From DQ towards DQG, one inequality at a time: the butatriene radical cation (H₂CCCCH₂⁺) with its H1–C1–C4–H3 dihedral at 90°, (5e, 6o)

The model geometry is D2, with these bond lengths in Å: C1–C2, C3–C4 1.33; C2–C3 1.27; C1–H1, C1–H2, C4–H3, C4–H4 1.09. Angles: C1–C2–C3 180°, C2–C3–C4 180°, H1–C1–C2 121°. Dihedrals: H1–C1–C4–H3 −141°, H2–C1–C4–H3 39°. From there the two halves turn rigidly about C1–C4, until the dihedral H1–C1–C4–H3 is 90°. H is the Coulomb Hamiltonian of 5 electrons in the 6 natural orbitals of a ²B₂ CASSCF/6-31G solution, with 11 inner orbitals (5 a, 4 b₁, 1 b₂, 1 b₃) kept full. This finite model is defined by its integrals in double precision, and its lower bounds say nothing about the continuum.

Orbitals (D2 labels; main atomic weights):
1 (b₂): π(C2–C3); C2/C3 2p 79%, C1/C4 2p 20%
2 (b₃): π(C–C); C2/C3 2p 74%, C1/C4 2p 25%
3 (b₂): nonbonding; C1/C4 2p 58%, C2/C3 2p 38%
4 (b₃): nonbonding; C1/C4 2p 68%, C2/C3 2p 30%
5 (b₃): π*(C2–C3); C2/C3 2p 89%
6 (b₂): π*(C2–C3); C2/C3 2p 75%, C1/C4 2p 21%

The determinant Φ with occupations |221000⟩ and unpaired spins up lies at −153.3135 hartree. E is H's lowest doublet eigenvalue, in millihartree (mEh) from there, and −E will be called the correlation energy. Starting from the DQ lower bound, how much does each short violated inequality of type G buy?

Energy bounds are rounded outwards (lower ones down, upper ones up). The gaps and percentages that follow come from the printed numbers.

⟨H⟩ is linear in the one- and two-electron density matrices (the moments), so its minimum under conditions that every state obeys is a lower bound, here certified in interval arithmetic. The minimizing moments are called the optimum. With annihilators a, occupations n = a†a and their total N, ⟨B†B⟩ ≥ 0 for any linear combination B of monomials aa (D), a†a† (Q) or a†a (G). With S_z = S = 1/2, the sum rules are ⟨X(N↑ − 3)⟩ = ⟨X(N↓ − 2)⟩ = ⟨XS₊⟩ = 0 for X = 1 or a†a.

Full CI (105 ²B₂ functions) gives a state Ψ with the leading weights |221000⟩ 0.871, |211100⟩ 0.019, |120200⟩ 0.015, |112100⟩ 0.012, |201200⟩ 0.012, |210101⟩ 0.0088 and occupations 1.900, 1.896, 0.984, 0.127, 0.051, 0.042. Another doublet lies only about 14 mEh higher, so an optimum may resemble a mixture of states more than Ψ. Ψ proves E ≤ −93.01 and is numerically exact, so a lower bound's gap to that is its own slack. DQ gives E ≥ −429.6, a gap of 362% of the correlation energy, and DQG gives E ≥ −106.02 (14%, in 0.1 s). Each step below finds a few monomials that expose a violation in the last optimum, imposes the condition on all their combinations (a small block of its matrix), and minimizes again. Progress is given as a share of the way from DQ to DQG. Moments are uncertified, and those of the DQ optimum include the occupations 1.413, 1.389, 0.754, 0.725, 0.371, 0.347.

Step 1. The optimum violates G on orbitals 3, 4 [nonbonding]. Take B₁ = a†₄↑a₃↓ and B₂ = a†₃↑a₄↓.
rounded mean of | Ψ | DQ
B₁†B₁ = n₃↓(1−n₄↑) = n₃↓ − n₃↓n₄↑ | 0.010 | 0.103
B₂†B₂ = (1−n₃↑)n₄↓ = n₄↓ − n₃↑n₄↓ | 0.024 | 0.056
B₁†B₂ = a†₃↓a₄↑a†₃↑a₄↓ = −a†₃↑a†₃↓a₄↓a₄↑ | 0.002 | −0.133
In the last column the cross term's size exceeds the Cauchy–Schwarz limit √(0.103×0.056) = 0.076. For B = B₁ + B₂, ⟨B†B⟩ = 0.103 + 0.056 − 2×0.133 = −0.107, against 0.038 in Ψ. Then E ≥ −428.6, up by 1.0, and 0.3% of the way.

Step 2. The optimum violates G on orbitals 1 [π(C2–C3)], 2 [π(C–C)], 3 [nonbonding] and 5 [π*(C2–C3)]. Take B₁ = a†₅↑a₂↓, B₂ = a†₁↑a₃↓ and B₃ = a†₃↑a₃↓.
rounded mean of | Ψ | after step 1
B₁†B₁ = n₂↓(1−n₅↑) = n₂↓ − n₂↓n₅↑ | 0.914 | 0.563
B₂†B₂ = (1−n₁↑)n₃↓ = n₃↓ − n₁↑n₃↓ | 0.010 | 0.094
B₃†B₃ = (1−n₃↑)n₃↓ = n₃↓ − n₃↑n₃↓ | 0.019 | 0.063
B₁†B₂ = a†₂↓a₅↑a†₁↑a₃↓ = a†₁↑a†₂↓a₅↑a₃↓ | 0.037 | 0.240
B₁†B₃ = a†₂↓a₅↑a†₃↑a₃↓ = −a†₂↓a†₃↑a₅↑a₃↓ | −0.045 | −0.124
B₂†B₃ = −n₃↓a†₃↑a₁↑ | 0.009 | 0.072
For B = B₁ − 2B₂ + 2B₃, the last column gives ⟨B†B⟩ = 0.563 + 4×0.094 + 4×0.063 − 4×0.240 − 4×0.124 − 8×0.072 = −0.841, against 0.630 in Ψ. Then E ≥ −427.5, up by 1.1, and 0.6% of the way.

Step 3. The optimum violates G on orbitals 2 [π(C–C)], 3, 4 [nonbonding] and 6 [π*(C2–C3)]. Take B₁ = a†₄↑a₂↑, B₂ = a†₃↑a₆↑ and B₃ = a†₂↓a₄↓.
rounded mean of | Ψ | after step 2
B₁†B₁ = n₂↑(1−n₄↑) = n₂↑ − n₂↑n₄↑ | 0.915 | 0.349
B₂†B₂ = (1−n₃↑)n₆↑ = n₆↑ − n₃↑n₆↑ | 0.011 | 0.142
B₃†B₃ = (1−n₂↓)n₄↓ = n₄↓ − n₂↓n₄↓ | 0.026 | 0.108
B₁†B₂ = a†₂↑a₄↑a†₃↑a₆↑ = a†₂↑a†₃↑a₆↑a₄↑ | −0.010 | −0.167
B₁†B₃ = a†₂↑a₄↑a†₂↓a₄↓ = a†₂↑a†₂↓a₄↓a₄↑ | −0.104 | −0.141
B₂†B₃ = a†₆↑a₃↑a†₂↓a₄↓ = −a†₂↓a†₆↑a₄↓a₃↑ | 0.002 | −0.106
For B = B₁ + B₂ + B₃, the last column gives ⟨B†B⟩ = 0.349 + 0.142 + 0.108 − 2×0.167 − 2×0.141 − 2×0.106 = −0.229, against 0.728 in Ψ. Then E ≥ −426.5, up by 1.0, and 1.0% of the way.

Step 4. The optimum violates G on orbitals 1 [π(C2–C3)], 2 [π(C–C)], 3, 4 [nonbonding] and 6 [π*(C2–C3)]. Take B₁ = a†₃↑a₂↑, B₂ = a†₄↑a₆↑ and B₃ = a†₁↓a₄↓.
rounded mean of | Ψ | after step 3
B₁†B₁ = n₂↑(1−n₃↑) = n₂↑ − n₂↑n₃↑ | 0.052 | 0.369
B₂†B₂ = (1−n₄↑)n₆↑ = n₆↑ − n₄↑n₆↑ | 0.021 | 0.112
B₃†B₃ = (1−n₁↓)n₄↓ = n₄↓ − n₁↓n₄↓ | 0.030 | 0.093
B₁†B₂ = a†₂↑a₃↑a†₄↑a₆↑ = a†₂↑a†₄↑a₆↑a₃↑ | −0.006 | −0.187
B₁†B₃ = a†₂↑a₃↑a†₁↓a₄↓ = −a†₁↓a†₂↑a₄↓a₃↑ | −0.005 | −0.146
B₂†B₃ = a†₆↑a₄↑a†₁↓a₄↓ = −a†₁↓a†₆↑a₄↓a₄↑ | −0.002 | −0.070
For B = B₁ + B₂ + B₃, the last column gives ⟨B†B⟩ = 0.369 + 0.112 + 0.093 − 2×0.187 − 2×0.146 − 2×0.070 = −0.232, against 0.077 in Ψ. Then E ≥ −424.3, up by 2.2, and 1.6% of the way.

Step 5. The optimum violates G on orbitals 1 [π(C2–C3)], 2 [π(C–C)], 4 [nonbonding] and 5, 6 [π*(C2–C3)]. Take B₁ = a†₆↑a₄↑, B₂ = a†₁↑a₅↑ and B₃ = a†₁↓a₂↓.
rounded mean of | Ψ | after step 4
B₁†B₁ = n₄↑(1−n₆↑) = n₄↑ − n₄↑n₆↑ | 0.073 | 0.413
B₂†B₂ = (1−n₁↑)n₅↑ = n₅↑ − n₁↑n₅↑ | 0.017 | 0.227
B₃†B₃ = (1−n₁↓)n₂↓ = n₂↓ − n₁↓n₂↓ | 0.056 | 0.097
B₁†B₂ = a†₄↑a₆↑a†₁↑a₅↑ = a†₁↑a†₄↑a₆↑a₅↑ | −0.001 | −0.250
B₁†B₃ = a†₄↑a₆↑a†₁↓a₂↓ = a†₁↓a†₄↑a₆↑a₂↓ | −0.012 | −0.092
B₂†B₃ = a†₅↑a₁↑a†₁↓a₂↓ = −a†₁↓a†₅↑a₂↓a₁↑ | 0.002 | −0.128
For B = B₁ + B₂ + B₃, the last column gives ⟨B†B⟩ = 0.413 + 0.227 + 0.097 − 2×0.250 − 2×0.092 − 2×0.128 = −0.203, against 0.124 in Ψ. Then E ≥ −423.0, up by 1.3, and 2.0% of the way.

Step 6. The optimum violates G on orbitals 1 [π(C2–C3)], 4 [nonbonding] and 5 [π*(C2–C3)]. Take B₁ = a†₄↑a₅↓ and B₂ = a†₁↑a₁↓.
rounded mean of | Ψ | after step 5
B₁†B₁ = (1−n₄↑)n₅↓ = n₅↓ − n₄↑n₅↓ | 0.018 | 0.056
B₂†B₂ = (1−n₁↑)n₁↓ = n₁↓ − n₁↑n₁↓ | 0.015 | 0.023
B₁†B₂ = a†₅↓a₄↑a†₁↑a₁↓ = a†₁↑a†₅↓a₄↑a₁↓ | −0.005 | 0.078
In the last column the cross term's size exceeds the Cauchy–Schwarz limit √(0.056×0.023) = 0.036. For B = B₁ − B₂, ⟨B†B⟩ = 0.056 + 0.023 − 2×0.078 = −0.077, against 0.043 in Ψ. Then E ≥ −422.6, up by 0.4, and 2.2% of the way.

Step 7. The optimum violates G on orbitals 1 [π(C2–C3)], 2 [π(C–C)] and 4 [nonbonding]. Take B₁ = a†₁↑a₄↓, B₂ = a†₂↑a₁↓ and B₃ = a†₁↑a₂↓.
rounded mean of | Ψ | after step 6
B₁†B₁ = (1−n₁↑)n₄↓ = n₄↓ − n₁↑n₄↓ | 0.010 | 0.069
B₂†B₂ = n₁↓(1−n₂↑) = n₁↓ − n₁↓n₂↑ | 0.023 | 0.042
B₃†B₃ = (1−n₁↑)n₂↓ = n₂↓ − n₁↑n₂↓ | 0.021 | 0.031
B₁†B₂ = a†₄↓a₁↑a†₂↑a₁↓ = −a†₂↑a†₄↓a₁↓a₁↑ | −0.003 | 0.075
B₁†B₃ = (1 − n₁↑)a†₄↓a₂↓ | −0.001 | −0.052
B₂†B₃ = a†₁↓a₂↑a†₁↑a₂↓ = −a†₁↑a†₁↓a₂↓a₂↑ | −0.011 | 0.048
For B = B₁ − B₂ + B₃, the last column gives ⟨B†B⟩ = 0.069 + 0.042 + 0.031 − 2×0.075 − 2×0.052 − 2×0.048 = −0.208, against 0.080 in Ψ. Then E ≥ −422.1, up by 0.5, and 2.3% of the way.

Step 8. The optimum violates G on orbitals 1 [π(C2–C3)], 3, 4 [nonbonding] and 5 [π*(C2–C3)]. Take B₁ = a†₄↑a₁↑, B₂ = a†₁↓a₅↓ and B₃ = a†₃↑a₅↑.
rounded mean of | Ψ | after step 7
B₁†B₁ = n₁↑(1−n₄↑) = n₁↑ − n₁↑n₄↑ | 0.906 | 0.359
B₂†B₂ = (1−n₁↓)n₅↓ = n₅↓ − n₁↓n₅↓ | 0.020 | 0.139
B₃†B₃ = (1−n₃↑)n₅↑ = n₅↑ − n₃↑n₅↑ | 0.012 | 0.107
B₁†B₂ = a†₁↑a₄↑a†₁↓a₅↓ = a†₁↑a†₁↓a₅↓a₄↑ | −0.025 | −0.139
B₁†B₃ = a†₁↑a₄↑a†₃↑a₅↑ = a†₁↑a†₃↑a₅↑a₄↑ | 0.018 | 0.196
B₂†B₃ = a†₅↓a₁↓a†₃↑a₅↑ = −a†₃↑a†₅↓a₅↑a₁↓ | −0.005 | 0.053
For B = B₁ + B₂ − B₃, the last column gives ⟨B†B⟩ = 0.359 + 0.139 + 0.107 − 2×0.139 − 2×0.196 − 2×0.053 = −0.171, against 0.862 in Ψ. Then E ≥ −420.0, up by 2.1, and 3.0% of the way.

Step 9. The optimum violates G on orbitals 1 [π(C2–C3)], 2 [π(C–C)], 3 [nonbonding] and 5 [π*(C2–C3)]. Take B₁ = a†₁↑a₅↓, B₂ = a†₂↑a₁↓ and B₃ = a†₃↑a₅↓.
rounded mean of | Ψ | after step 8
B₁†B₁ = (1−n₁↑)n₅↓ = n₅↓ − n₁↑n₅↓ | 0.011 | 0.094
B₂†B₂ = n₁↓(1−n₂↑) = n₁↓ − n₁↓n₂↑ | 0.023 | 0.066
B₃†B₃ = (1−n₃↑)n₅↓ = n₅↓ − n₃↑n₅↓ | 0.006 | 0.061
B₁†B₂ = a†₅↓a₁↑a†₂↑a₁↓ = −a†₂↑a†₅↓a₁↓a₁↑ | 0.000 | 0.095
B₁†B₃ = −n₅↓a†₃↑a₁↑ | −0.007 | −0.033
B₂†B₃ = a†₁↓a₂↑a†₃↑a₅↓ = a†₁↓a†₃↑a₅↓a₂↑ | −0.001 | 0.083
For B = B₁ − B₂ + B₃, the last column gives ⟨B†B⟩ = 0.094 + 0.066 + 0.061 − 2×0.095 − 2×0.033 − 2×0.083 = −0.201, against 0.028 in Ψ. Then E ≥ −418.8, up by 1.2, and 3.3% of the way.

Step 10. The optimum violates G on orbitals 2 [π(C–C)], 3 [nonbonding] and 6 [π*(C2–C3)]. Take B₁ = a†₃↑a₆↓ and B₂ = a†₂↑a₂↓.
rounded mean of | Ψ | after step 9
B₁†B₁ = (1−n₃↑)n₆↓ = n₆↓ − n₃↑n₆↓ | 0.006 | 0.060
B₂†B₂ = (1−n₂↑)n₂↓ = n₂↓ − n₂↑n₂↓ | 0.017 | 0.002
B₁†B₂ = a†₆↓a₃↑a†₂↑a₂↓ = a†₂↑a†₆↓a₃↑a₂↓ | −0.002 | −0.088
In the last column the cross term's size exceeds the Cauchy–Schwarz limit √(0.060×0.002) = 0.011. For B = B₁ + B₂, ⟨B†B⟩ = 0.060 + 0.002 − 2×0.088 = −0.114, against 0.019 in Ψ. Then E ≥ −417.6, up by 1.2, and 3.7% of the way.

Some later steps, taken in the same way:
step | type | the block's lowest eigenvalue | E ≥ | of the way | gap over −E
15 | G | −0.051 | −412.9 | 5.2% | 344%
20 | G | −0.047 | −408.8 | 6.4% | 340%
30 | G | −0.023 | −405.4 | 7.5% | 336%
40 | G | −0.019 | −403.2 | 8.2% | 334%

At step 10, withdrawing the block of step 1, 2, 3, 4, 5, 6, 7, 8, 9 or 10 would cost 1.1, 0.8, 1.4, 2.7, 1.9, 0.1, 0.5, 2.8, 2.1 or 1.2 mEh. After step 40, the whole matrix still has an eigenvalue of −1.1 in G.